²⁴Na in the d5/2–s1/2–d3/2 shell model with pairing and quadrupole forces, spin 4

²⁴Na is modelled as three protons and five neutrons outside an inert ¹⁶O core, in the finite basis of the orbits 0d5/2, 1s1/2 and 0d3/2 at ε = 0, 0.9 and 5.1 MeV. They interact only through isovector pairing of time-reversed states, with G = 0.8 MeV (so that a J = 0 pair in one orbit gains (j + ½)G), and the force −0.2 MeV·(r₁r₂/b²)² P₂(cos θ₁₂) between distinct nucleons, for oscillator orbitals of length b. Bound E, the lowest of the 3,423 levels with spin I = 4.

Bounds are rounded outwards (lower ones down, upper ones up). Gaps come from the printed numbers, and each set of other percentages is rounded to sum to 100%, counting any unlisted rest.

Diagonal elements of the interaction V, in MeV:
d5/2–d5/2, J = 0…5: −2.96, −0.37, −0.06, 0.23, 0.28, −0.20
d5/2–s1/2, J = 2, 3: 0.08, −0.40 (T = 0) and −0.08, 0.40 (T = 1)
d5/2–d3/2, J = 1…4: −0.43, 0.15, 0.22, −0.20 (T = 0) and −0.35, −0.04, 0.40, −0.08 (T = 1)
s1/2–s1/2, J = 0, 1: −0.80, 0
s1/2–d3/2, J = 1, 2: −0.40, −0.08 (T = 0) and 0.40, 0.08 (T = 1)
d3/2–d3/2, J = 0…3: −2.09, −0.10, 0.29, −0.10
Between J = 0 pairs in d5/2, s1/2, d3/2, V ≈ [−2.96, −2.08, −2.13; −2.08, −0.80, −1.70; −2.13, −1.70, −2.09].

Average over all determinants of protons (d5/2)³, neutrons (d5/2)⁵. Pair counts times means of the unrounded V, isospin 0 then 1, are 8.75·(−0.080) + 19.25·(−0.048) for d5/2–d5/2. With Σε = 0, this centroid, taken without regard to spin, is −1.62.

H is the sum over 28 pairs of V + (ε₁ + ε₂)/7, whose lowest eigenvalues, with their (J, T), are at least −5.619 (0, 1), −0.949 (1, 0), −0.770 (3, 0) and −0.618 (2, 1). So E ≥ 28·(−5.619) ≥ −157.34. By Yang's bound one pair state holds at most 8·18/(2·24) = 3 pairs, so filling the multiplets gives E ≥ 9·(−5.619) + 9·(−0.949) + 10·(−0.770) ≥ −66.82.

Minimizing ⟨H⟩ over two-body density matrices that obey necessary conditions gives a lower bound. Coupled to good angular momentum, the matrix has 63 entries, with ⟨I²⟩ = 20 (which fixes the spin only on average) and ⟨T²⟩ ≥ 2. D, Q and G require ⟨O†O⟩ ≥ 0 for O = aa, a†a† and a†a, and T1 and T2 require ⟨O†O + OO†⟩ ≥ 0 for a†a†a† and a†a†a, in blocks labelled by the rank and isospin of O. Where a row's optimum clearly violates a block not yet imposed, one is named. The last row gives up isospin averaging, to fix exactly Z = 3 valence protons.
conditions | blocks, largest size | E ≥ | gap | violated eigenvalue | time
D | 10, 5 | −95.36 | 1259% | G(1, 0): −4.0 | 30 ms
DQ | 20, 5 | −94.21 | 1242% | G(1, 0): −3.0 | 40 ms
DG | 22, 8 | −17.99 | 137% | T2(1/2, 1/2): −0.21 | 60 ms
DQG | 32, 8 | −17.99 | 137% | T2(1/2, 1/2): −0.21 | 70 ms
+T1 | 45, 22 | −16.28 | 112% | T2(5/2, 1/2): −0.12 | 0.1 s
+T2 | 60, 66 | −12.30 | 55% | – | 1 s
+sharp Z | 64, 130 | −11.52 | 43% | – | 11 s
From above, diagonalization (10,435 states, 0.6 s) gives −8.52. So −11.52 ≤ E ≤ −8.52 MeV, with the lower bound from the +sharp Z row, whose own certificate isn't printed. Gaps to that upper bound are shares of 6.90 MeV, the trial state's gain below the centroid.

In the trial state, the DQG certificate's squares make up its gap of 9.47 MeV (G 68%, D 32%). Of its 12 G blocks, these matter most. Listed, from unrounded values, are the lowest eigenvalue at the DQ optimum, the MeV lost if the block is dropped, its squares' value in the trial state, and the main transitions in its leading square.
block | eigenvalue | loss | value | transitions
(3, 0) | −1.34 | 6.0 | 1.68 | 34% d5/2→d5/2, 29% s1/2→d5/2, 23% d5/2→s1/2
(1, 0) | −3.00 | 2.7 | 0.30 | 49% d3/2→d5/2, 37% d3/2→d3/2, 7% s1/2→s1/2
(2, 0) | −1.85 | 1.7 | 0.85 | 65% d3/2→d5/2, 15% d3/2→s1/2, 7% s1/2→d3/2
(1, 1) | −1.01 | 0.90 | 0.86 | 58% d3/2→d5/2, 16% d5/2→d5/2, 15% s1/2→s1/2
(5, 0) | −0.54 | 0.72 | 1.53 | 100% d5/2→d5/2
(4, 0) | −0.83 | 0.37 | 0.34 | 87% d3/2→d5/2, 12% d5/2→d3/2
(3, 1) | −0.24 | 0.091 | 0.64 | 32% s1/2→d5/2, 24% d3/2→d5/2, 21% d5/2→s1/2
(2, 1) | −0.39 | 0.030 | 0.24 | 49% d3/2→s1/2, 26% s1/2→d5/2, 17% d3/2→d5/2

The orbits' occupations (uncertified), and the number of pairs in the fullest J = 0 isotriplet:
optimum | d5/2 | s1/2 | d3/2 | pairs
DQ | 4.27 | 2.00 | 1.73 | 17.90
DQG | 5.70 | 1.52 | 0.78 | 3.20
+T1 | 5.56 | 1.44 | 1.00 | 3.25
+T2 | 6.14 | 1.19 | 0.67 | 2.69
diagonalization | 6.52 | 1.15 | 0.33 | 2.12

With ⟨H⟩ ≤ −8.52 added, the last rung proves that the lowest state has, on average, 4.07 to 7.71 nucleons in d5/2, 0.07 to 3.18 in s1/2 and 0.00 to 1.90 in d3/2. So d5/2 holds at least 0.29 fewer than the 8 of simple filling.